Sharing out the kinetic energy in H₇⁶⁺ as a piece of the square lattice

Nuclei 1–7, each of charge 1, are fixed in the xy plane at (0,0), (0,1), (1,0), (1,1), (1,2), (2,1) and (2,2), in units of 1.5. An electron in ℝ³, at distances r₁, …, r₇ from them, has H = −½Δ − 1/r₁ − … − 1/r₇ in atomic units. How well do fragments of fewer than 7 nuclei bound its ground energy E from below?

Bounds are rounded outwards (lower ones down, upper ones up). Gaps, and the percentages of them closed, come from the printed bounds.

The point group D₂h makes the sites within {1,7} and {2,3,5,6} equivalent. The distances are
site | to 1 | to 2 | to 3 | to 4 | to 5 | to 6 | to 7
1 | 0 | 1.5 | 1.5 | 2.12 | 3.35 | 3.35 | 4.24
2 | 1.5 | 0 | 2.12 | 1.5 | 2.12 | 3 | 3.35
4 | 2.12 | 1.5 | 1.5 | 0 | 1.5 | 1.5 | 2.12

If H is an average of Hamiltonians with charges on fewer sites, E is at least the average of their ground energies, since H's ground state is a trial state for each of these fragments. If each fragment's weight is shared among its images under D₂h, it's enough to match the total charges 2 on {1,7}, 4 on {2,3,5,6} and 1 on {4}. Single atoms do best with charge 7 each and the weights 2/7, 4/7 and 1/7, which gives E ≥ −24.5. For more sites, a search with linear programs picks weights, and charges in steps of 0.5. Beyond pairs it skips some sets of sites, favouring the most spread out. Pairs are certified in spheroidal coordinates, larger fragments by Birman–Schwinger.

With nearest-neighbour pairs:
−½Δ − 3/r₁ − 4/r₂ (sites 1.5 apart) ≥ −10.03, weight 2/3
−½Δ − 4/r₂ − 3/r₄ (sites 1.5 apart) ≥ −10.03, weight 1/3
The charges add up: (2/3)(3) = 2 on {1,7}; (2/3)(4) + (1/3)(4) = 4 on {2,3,5,6}; (1/3)(3) = 1 on {4}. So E ≥ −(2/3)(10.03) − (1/3)(10.03) ≥ −10.03.

With all pairs:
−½Δ − 3.5/r₁ − 3.5/r₄ (sites 2.12 apart) ≥ −7.83, weight 2/7
−½Δ − 3.5/r₁ − 3.5/r₇ (sites 4.24 apart) ≥ −6.96, weight 1/7
−½Δ − 3.5/r₂ − 3.5/r₆ (sites 3 apart) ≥ −7.30, weight 4/7
The charges add up: (2/7)(3.5) + (1/7)(7) = 2 on {1,7}; (4/7)(7) = 4 on {2,3,5,6}; (2/7)(3.5) = 1 on {4}. So E ≥ −(2/7)(7.83) − (1/7)(6.96) − (4/7)(7.30) ≥ −7.41.

With triples:
−½Δ − 2/r₁ − 2/r₄ − 2/r₇ (sites 2.12, 4.24, 2.12 apart) ≥ −3.95, weight 1/3
−½Δ − 2.5/r₁ − 2.5/r₄ − 2.5/r₇ ≥ −5.53, weight 2/15
−½Δ − 2.5/r₂ − 2.5/r₃ − 2.5/r₅ (sites 2.12, 2.12, 3 apart) ≥ −5.59, weight 8/15
The charges add up: (1/3)(4) + (2/15)(5) = 2 on {1,7}; (8/15)(7.5) = 4 on {2,3,5,6}; (1/3)(2) + (2/15)(2.5) = 1 on {4}. So E ≥ −(1/3)(3.95) − (2/15)(5.53) − (8/15)(5.59) ≥ −5.04.

With quadruples:
−½Δ − 1.5/r₁ − 1.5/r₂ − 1.5/r₄ − 2/r₇ (sites 1.5, 2.12, 4.24, 1.5, 3.35, 2.12 apart) ≥ −4.06, weight 4/9
−½Δ − 2/r₁ − 1.5/r₄ − 1.5/r₅ − 1.5/r₆ (sites 2.12, 3.35, 3.35, 1.5, 1.5, 2.12 apart) ≥ −4.17, weight 2/9
−½Δ − 2/r₂ − 2/r₃ − 2/r₅ − 2/r₆ (sites 2.12, 2.12, 3, 3, 2.12, 2.12 apart) ≥ −4.96, weight 1/3
The charges add up: (4/9)(3.5) + (2/9)(2) = 2 on {1,7}; (4/9)(1.5) + (2/9)(3) + (1/3)(8) = 4 on {2,3,5,6}; (4/9)(1.5) + (2/9)(1.5) = 1 on {4}. So E ≥ −(4/9)(4.06) − (2/9)(4.17) − (1/3)(4.96) ≥ −4.39.

All 7 nuclei together, with 15 Sturmian shells each, give −4.0476 ≤ E ≤ −4.0448 in 2.2 s. Gaps are measured from −4.0448.
fragments | site sets tried | lower | gap/(−E) | previous gap closed | added time
atoms | 3 | −24.5 | 506% | – | –
nearest-neighbour pairs | 2 | −10.03 | 148% | 71% | 0.1 s
all pairs | 7 | −7.41 | 83% | 44% | 0.2 s
triples | 7 | −5.04 | 25% | 70% | 7.4 s
quadruples | 8 | −4.39 | 8.5% | 65% | 14 s

By weight, the chosen pairs are 2.93 apart, against 2.30 over all 21 pairs. Searching again without one pair and its equivalents takes −7.41 to −7.65 for {2,6}, −7.61 for {1,4} and −7.42 for {1,7}. The pair bound lets each fragment choose its own state, with these uncertified moments:
state | ⟨−½Δ⟩ | ⟨1/r⟩ at 1,7 | ⟨1/r⟩ at 2,3,5,6 | ⟨1/r⟩ at 4
{1,4}, charges 3.5, 3.5 | 5.89 | 1.96 | – | 1.96
{1,7}, charges 3.5, 3.5 | 6.12 | 1.87 | – | –
{2,6}, charges 3.5, 3.5 | 6.10 | – | 1.91 | –
all 7 | 0.88 | 0.507 | 0.677 | 1.20
On average they pay 6.04 of kinetic energy for 13.5 of attraction, where the real state pays 0.88 for 4.9.

The nuclei repel by at least 10.25, so the −10.03 from nearest-neighbour pairs, unlike the atoms' bound, puts this geometry above −0.5, the energy of hydrogen and 6 distant bare nuclei.